Delsarte–Yudin and Cohn–Woo three-point bounds for 10 axes on ℝP⁶ with the exponential repulsion exp(−2r)

N = 10 undirected axes in ℝ⁷ act as classical particles. Two at an angle θ have the distance r = sin θ. The energy E sums exp(−2r) over all 45 pairs, and E₀ is its minimum.

Bounds are rounded outwards (lower ones down, upper ones up). The percentages that pairs and triples leave or close come from the printed bounds.

Write exp(−2r) as f(t), with t = cos²θ. The zonal polynomials of ℝP⁶ are P₁ = (7t − 1)/6, P₂ = (33t² − 18t + 1)/16, P₃ = (143t³ − 143t² + 33t − 1)/32, P₄ = (4199t⁴ − 6188t³ + 2730t² − 364t + 7)/384, … By the addition theorem, each structure factor S_k = 1 + (1/5) Σ_pairs P_k(t) is a sum of squares. For h = Σ c_k P_k,
E = 50 c₀ − 5 h(1) + Σ_pairs (f − h) + 5 Σ_(k≥1) c_k S_k,
so E₀ ≥ 50 c₀ − 5 h(1) if h ≤ f and c₁, c₂, … ≥ 0.

Where should h touch f? The uniform moments are ⟨t^j⟩ = 1/7, 1/21, … If S₁ to S_m vanished, a particle's 9 partners would have Σ t^j = 10⟨t^j⟩ − 1 = 3/7, −11/21, … up to j = m. Rule m, the Gauss or Radau quadrature for these sums, puts w partners at each root t of a polynomial. As f's derivatives are nonnegative, its Hermite interpolant there is an h ≤ f. Each has c_k ≥ 0, and proves E₀ ≥ 5 Σ w f. The last column is the rule's own 1 + Σ w P_(m+1)(t), which no real configuration can make negative. All entries are calculated from the unrounded t and w.
m | polynomial | t (w) | f(t) | lower bound | S_(m+1)
1 | 21t − 1 | 1/21 (9) | 0.1420 | 6.39081 | 1.1
At m = 2, the rule has a root outside (0, 1). Rule 1 has S₃ = 1.1, S₄ = 0.89, S₅ = 1.1, S₆ = 0.92, S₇ = 1.0, and nothing negative up to k = 12, so by duality those degrees add nothing.

The tangent at t = 0.05 is, to 6 decimals,
h = 0.142365 + 0.146064(t − 0.05)
= 0.135062 + 0.146064t
= 0.155928 + 0.125197 P₁.
Here f − h = (t − 0.05)² f⁽²⁾(ξ)/2 ≥ 0, h(1) = 0.28113 and E₀ ≥ 6.3907.

Rule 1 needs equiangular axes with Σ_z (x·z)(z·y) = (10/7) x·y. Among the 8 triangles on a pair, positive minus negative products of cosines would number (−4/7)/√t = −2.6186, so 2.6907 would be positive, which isn't an integer. About one particle, each of its partners would see others at azimuthal cosines 0.179 (×2.691), −0.279 (×5.309), so (from the unrounded values) their structure factors on S⁵ would start 0, 0, 1.44, 1.08, 0.83, 1.15.

For three distinct particles x, y, z let u = x·y, v = x·z, p = y·z − uv and q = (1 − u²)(1 − v²). The zonal polynomials of the azimuths about x become Q₀ = 1, Q₁ = p, Q₂ = (6p² − q)/5, Q₃ = (8p³ − 3pq)/5, Q₄ = (80p⁴ − 48p²q + 3q²)/35, Q₅ = (24p⁵ − 20p³q + 3pq²)/7, … Averaged over triples, for i, j of the parity of k, M_k[i, j] = 8⟨u^i v^j Q_k⟩ + ⟨u^(i+j) (1 − u²)^k⟩ is positive semidefinite, by the same addition theorem, and the Gram determinant requires q ≥ p². A semidefinite program adds this up to total degree D, and interval arithmetic verifies its bound (D = 20 lost precision and is left out).
D | moments | nearest shells t (w) with w > 0.06, uncertified | lower bound | seconds
8 | 14 | 0.05 (9) | no gain | 0.2
12 | 33 | 0.05 (9) | no gain | 0.4
16 | 63 | 0.05 (9) | no gain | 2.0

The best of 1000 numerical descents has, numerically, the same distances around every particle. Its pairs lie at t = 0.024 (×30), 0.095 (×15), where f = 0.1386, 0.1492 (at the unrounded t). Its verified energy gives 6.39081 ≤ E₀ ≤ 6.39755. Random positions average 7.3081, so the correlation energy (the amount that the upper bound saves) is 0.9106. Pairs alone leave 0.74% of the correlation energy. Triples close 0% of that at D = 8, 0% at D = 12 and 0% at D = 16, leaving 0.74%.